Freezing one spin at a time: a lower bound for a 12-site piece of the triangular lattice in the Hubbard model

The sites, with one orbital each, lie on a triangular grid:

 1   2   3   4   5   6   7
   8       9  10  11      12

The 17 nearest-neighbour bonds are 1–2–…–7, 9–10–11, 1–8, 2–8, 3–9, 4–9, 4–10, 5–10, 5–11, 6–11 and 7–12. The Hamiltonian is H = −t Σ hᵢⱼ + U Σ nᵢ↑nᵢ↓, where hᵢⱼ = Σσ (c†ᵢσ cⱼσ + h.c.) hops along a bond. Here t = 1 and U = 2, so energies are in units of t.

We bound E₀, the lowest energy of this finite lattice model with 12 electrons, from below using only 12×12 matrices.

Bounds are rounded outwards (lower ones down, upper ones up), unless marked “about”. Gaps and percentages come from the printed numbers.

The one-electron levels are −3.3986, −2.2621, −1.7848, −1.0785, −0.1160, 0.4683, 0.5403, 1, 1.1925, 1.4823, 1.9001 and 2.0566, so 12 free electrons close a shell below a gap of 0.0720. Minimizing the one-body part and the interaction separately gives about −16.34. From above, the best determinant found, with Sᶻ = 1, gives −10.453 and a Lanczos vector of spin 1 over 853,776 determinants gives E₀ ≤ −11.092, a correlation energy of 0.639.

Every multiplet has a state with six electrons of each spin. Write H = H↑ + H↓, where H↑ has the up spins' one-body terms and half of the interaction. The down electrons don't move in H↑ (a Falicov–Kimball model), so its minimum is found by freezing them on six sites, raising those by 1, and filling the lowest six levels. H↓ has the same minimum. There are 924 patterns, in 672 symmetry classes, and all were bounded in interval arithmetic in 0.03 s. These are the lowest eight and the highest two. A bond is cut if just one of its ends holds a frozen electron.

frozen on | equivalent patterns | bonds cut | moving electrons there | energy ≥
{1, 2, 4, 5, 8, 9} | 1 | 8 | 1.89 | −5.9836
{1, 2, 4, 5, 9, 10} | 2 | 8 | 1.88 | −5.9792
{1, 2, 4, 5, 10, 11} | 2 | 8 | 1.87 | −5.9756
{1, 2, 5, 7, 9, 10} | 2 | 12 | 1.78 | −5.9695
{1, 2, 4, 7, 10, 11} | 2 | 12 | 1.78 | −5.9688
{1, 2, 4, 5, 8, 11} | 1 | 8 | 1.96 | −5.9646
{1, 2, 5, 8, 9, 10} | 1 | 8 | 1.93 | −5.9640
{1, 2, 4, 5, 7, 9} | 2 | 12 | 1.79 | −5.9602
{3, 4, 6, 7, 11, 12} | 1 | 8 | not unique | −5.1916
{3, 4, 5, 6, 7, 12} | 1 | 7 | not unique | −5.1865

With {1, 2, 4, 5, 8, 9} frozen, the filled levels are −2.941, −1.771, −1.238, −0.791, 0 and 0.757, and the next is 1.180. Before rounding, the filled levels add up to the table's first energy, so E₀ ≥ 2×(−5.9836) = −11.9672. That closes 83% of the distance from −16.34 to the upper bound and leaves 137% of the correlation energy.

Nothing yet makes the frozen and the moving electrons share one density, as the two spins do at Sᶻ = 0 in any multiplet. Adding Σ wᵢ(nᵢ↑ − nᵢ↓) to H↑ and subtracting it from H↓ leaves H unchanged, and keeps the halves mirror images. A moving electron now pays wᵢ and a frozen one −wᵢ. The table gives mean densities per spin and site for the pattern above, each rounded on its own, and tuned values of w, with w₁ = 0.

equivalent sites | frozen | moving | trial state | w
1, 8 | 1 | 0.37 | 0.44 | 0
2 | 1 | 0.37 | 0.51 | 0.08
3 | 0 | 0.75 | 0.56 | 0.17
4 | 1 | 0.30 | 0.46 | 0.04
5 | 1 | 0.22 | 0.46 | 0.07
6 | 0 | 0.63 | 0.55 | 0.14
7 | 0 | 0.63 | 0.54 | 0.18
9 | 1 | 0.27 | 0.51 | 0.09
10 | 0 | 0.58 | 0.49 | 0.08
11 | 0 | 0.70 | 0.49 | 0.11
12 | 0 | 0.82 | 0.56 | 0.22

lowest patterns now | bonds cut | filled levels' sum ≥ | Σw over the pattern | energy ≥
{1, 3, 5, 6, 10, 12} | 13 | −5.1346 | 0.68 | −5.8146
{1, 2, 4, 6, 9, 12} | 12 | −5.2441 | 0.57 | −5.8141
{2, 4, 5, 9, 11, 12} | 12 | −5.2018 | 0.61 | −5.8118
{1, 3, 6, 9, 11, 12} | 11 | −5.0806 | 0.73 | −5.8106
{1, 2, 6, 9, 11, 12} | 11 | −5.1701 | 0.64 | −5.8101
{1, 2, 6, 7, 9, 12} | 8 | −5.0993 | 0.71 | −5.8093

So E₀ ≥ 2×(−5.8146) = −11.6292, and the gap shrinks by 39%, to 84% of the correlation energy. For other U and electron numbers N the same steps give:

U | N | a lowest pattern at w = 0 | bonds cut | E₀ ≥ | with tuned w | E₀ ≤ (determinant)
−4 | 12 | {1, 3, 6, 8, 10, 12} | 13 | −33.043 | −32.766 | −30.713
0.5 | 12 | {1, 2, 5, 8, 9, 10} | 8 | −15.082 | −14.959 | −14.815
4 | 12 | {2, 4, 5, 7, 9, 11} | 13 | −9.043 | −8.723 | −6.083
8 | 12 | {2, 4, 5, 7, 9, 11} | 13 | −5.949 | −5.588 | −3.202
16 | 12 | {2, 4, 5, 7, 9, 11} | 13 | −3.288 | −3.111 | −1.619
2 | 6 | {7, 10, 12} | 5 | −14.306 | −13.643 | −13.273
2 | 8 | {1, 9, 10, 12} | 8 | −15.085 | −14.896 | −14.324
2 | 10 | {1, 4, 5, 9, 11} | 10 | −14.466 | −13.896 | −12.962
2 | 14 | {1, 2, 4, 5, 7, 8, 10} | 9 | −8.804 | −8.295 | −7.053
2 | 16 | {2, 3, 4, 5, 6, 7, 9, 10} | 6 | −4.246 | −3.591 | −2.776
2 | 18 | {2, 3, 4, 5, 6, 7, 9, 10, 11} | 3 | 1.317 | 2.189 | 2.842